Electrons at fillings 1/6, 1/3 and 1/2 of the n = 1 Landau level, in an inversion layer

Spin-polarized electrons on the infinite plane are confined to the n = 1 Landau level, with ν particles per flux quantum. Lengths are in magnetic lengths ℓ, and energies in e²/ℓ. The Coulomb law is averaged over a frozen Fang–Howard profile of density ∝ z² exp(−z/0.5). The pair potential v(r) has the transform v̂(k) = (2π/k)(8 + 4.5k + 0.75k²)/(8(1 + 0.5k)³). The level's form factor is F = 1 − (1/2)x, with x = k². We bound ε, the least interaction energy per particle less the uniform mean field, in this projected model.

Bounds are rounded outwards: lower ones and their terms down, and upper ones (the trial states' energies) up. Gaps and percentages come from the printed numbers.

The guiding centres Rⱼ have a structure factor s = ⟨|Σⱼ exp(ik·Rⱼ)|²⟩/N ≥ 0, averaged over angles and without the mean density's peak. Write x = k² and [f] = ∫s f exp(−x/2) dx. A particle has on average aₘ = 2ν − 2(−1)ᵐ + [Lₘ] ≥ 0 partners of relative angular momentum m, with Laguerre's Lₘ(x). The statistics make aₘ = 0 for even m. With U = (1 − (1/2)x)² v̂/(4π), ε = ε₀ + [U]/2, where ε₀ = −½∫U exp(−x/2) dx = −0.28194, rounded down. Since s ≥ 0, any W ≤ U has [W] ≤ [U]. A certificate is a W whose moment the constraints bound from below. Interval arithmetic proves each inequality for all x > 0.

Those are the pair constraints. For three-fermion operators O, ⟨O†O + OO†⟩ ≥ 0 gives matrix conditions on the same unknowns. T2 is for a pair with odd m and a hole with angular momentum j about it, up to some m + j. Its diagonal is aₘ/4 + [ψ] ≥ 1, where ψ = 2(i!/(i + l)!) xˡ Lᵢ⁽ˡ⁾(x)² exp(−x/2), i = min(m, j) and l = |m − j|. T1 is for three particles, up to some total angular momentum, and starts with 3a₁ + a₃ ≥ 16 − 16/(3ν).

ν = 1/6.
W = 0.1068L₀ + 0.0525L₁ + 0.0578L₂ + 0.0249L₃ + 0.0094L₄ + 0.0031L₅ = 0.2545 − 0.2959x + 0.2199x²/2 − 0.0935x³/6 + 0.0249x⁴/24 − 0.0031x⁵/120 ≤ U

x | 0.5 | 1 | 1.4 | 2 | 5.3 | 7 | 13.3
U | 0.2317 | 0.0613 | 0.0169 | 0 | 0.1659 | 0.2963 | 0.8358
W | 0.1322 | 0.0540 | 0.0168 | −0.0064 | 0.1653 | 0.2825 | 0.8189

So [W] = 0.187 − 0.509ν + 0.0525a₁ + 0.0249a₃ + 0.0031a₅, and ε ≥ −0.28194 + 0.05108 = −0.23086.

ν = 1/3. Use T2 for m = 1 and j = 2, with ψ = x(2 − x)² exp(−x/2). The optimum with pair constraints alone violates it, with a₁/4 + [ψ] = 0.775.
W = 0.0237L₀ + 0.004175L₁ + 0.0189L₂ + 0.0022L₃ + 0.0167ψ = 0.048975 − 0.048575x + 0.0255x²/2 − 0.0022x³/6 + 0.0167ψ ≤ U

x | 0.5 | 1 | 1.9 | 4 | 7 | 12.9
U | 0.2317 | 0.0613 | 0.0004 | 0.0781 | 0.2963 | 0.8003
W | 0.0425 | 0.0229 | 0.0003 | 0.0714 | 0.2962 | 0.7974

So [W] = 0.08915 − 0.09795ν + 0.0022a₃ + 0.0167(a₁/4 + [ψ] − 1), and ε ≥ −0.28194 + 0.02825 = −0.25369.

ν = 1/2. Use T2 for m = 1 and j = 2, with ψ = x(2 − x)² exp(−x/2). The optimum with pair constraints alone violates it, with a₁/4 + [ψ] = 0.700.
W = 0.0323L₀ + 0.012575L₁ + 0.0209L₂ + 0.0025L₃ + 0.0203ψ = 0.068275 − 0.061875x + 0.0284x²/2 − 0.0025x³/6 + 0.0203ψ ≤ U

x | 0.5 | 1 | 1.7 | 4 | 7.3 | 12.9
U | 0.2317 | 0.0613 | 0.0036 | 0.0781 | 0.3205 | 0.8003
W | 0.0586 | 0.0325 | 0.0034 | 0.0653 | 0.3194 | 0.7878

So [W] ≥ 0.04160 + 0.0203(a₁/4 + [ψ] − 1) + 0.0025(3a₁ + a₃ − 16/3), and ε ≥ −0.28194 + 0.02080 = −0.26114.

Upper bounds come from Hartree–Fock states. Uniform occupation gives νε₀, and each density wave adds its direct energy less its exchange.

State | ν = 1/6 | ν = 1/3 | ν = 1/2
uniform occupation | −0.0469 | −0.0939 | −0.1409
stripes | −0.1853 (period 5.9) | −0.2192 (period 5.2) | −0.2375 (period 5.1)
triangular Wigner crystal | −0.2154 | −0.2301 | −0.2366
triangular crystal of 2-particle bubbles | −0.1673 | −0.2272 | −0.2414
triangular crystal of 3-particle bubbles | – | −0.2061 | −0.2382

Optimized lower bounds follow, first from the pair constraints up to a given m, and last with one group of them left out.

Constraints | ν = 1/6 | ν = 1/3 | ν = 1/2 | Time
s ≥ 0 alone | −0.2820 | −0.2820 | −0.2820 | –
m ≤ 1 | −0.2820 | −0.2820 | −0.2820 | 0.09 s
m ≤ 3 | −0.2413 | −0.2556 | −0.2646 | 0.08 s
m ≤ 5 | −0.2306 | −0.2551 | −0.2646 | 0.1 s
m ≤ 7 | −0.2275 | −0.2547 | −0.2646 | 0.2 s
m ≤ 11 | −0.2270 | −0.2546 | −0.2644 | 0.2 s
m ≤ 15 | −0.2269 | −0.2545 | −0.2643 | 0.3 s
m ≤ 19 | −0.2268 | −0.2545 | −0.2643 | 0.3 s
pairs and T1 to 15 | −0.2268 | −0.2545 | −0.2591 | 0.7 s
pairs and T2 to 4 | −0.2268 | −0.2536 | −0.2611 | 0.3 s
pairs and T2 to 10 | −0.2267 | −0.2499 | −0.2580 | 0.5 s
pairs and T1 to 15 and T2 to 16 | −0.2264 | −0.2473 | −0.2560 | 2.7 s
m ≤ 19 without the statistics' zeros | −0.2269 | −0.2547 | −0.2646 | –
m ≤ 19 without aₘ ≥ 0 | −0.2530 | −0.2588 | −0.2646 | –

With gaps relative to the best trial state's gain over uniform occupation:
At ν = 1/6, −0.2264 ≤ ε ≤ −0.2154 (6.5%); T1 and T2 close 3.5% of the gap that pairs leave.
At ν = 1/3, −0.2473 ≤ ε ≤ −0.2301 (13%); T1 and T2 close 30% of the gap that pairs leave.
At ν = 1/2, −0.2560 ≤ ε ≤ −0.2414 (15%); T1 and T2 close 36% of the gap that pairs leave.

The first amplitudes at the relaxations' optima are uncertified, and 0 means under 0.0005.

m | 1 | 3 | 5 | 7
pseudopotential Vₘ | 0.362 | 0.281 | 0.220 | 0.187
ν = 1/6: aₘ with pair constraints | 0 | 0 | 0 | 0
with T1 and T2 | 0 | 0 | 0 | 0
in the best trial state | 0.002 | 0.05 | 0.29 | 0.81
ν = 1/3: aₘ with pair constraints | 0.14 | 0 | 4.93 | 1.47
with T1 and T2 | 0.58 | 0.08 | 2.79 | 1.46
in the best trial state | 0.28 | 1.40 | 2.08 | 1.52
ν = 1/2: aₘ with pair constraints | 1.49 | 0 | 5.07 | 1.72
with T1 and T2 | 1.43 | 1.08 | 3.08 | 2.07
in the best trial state | 1.45 | 1.64 | 2.28 | 2.47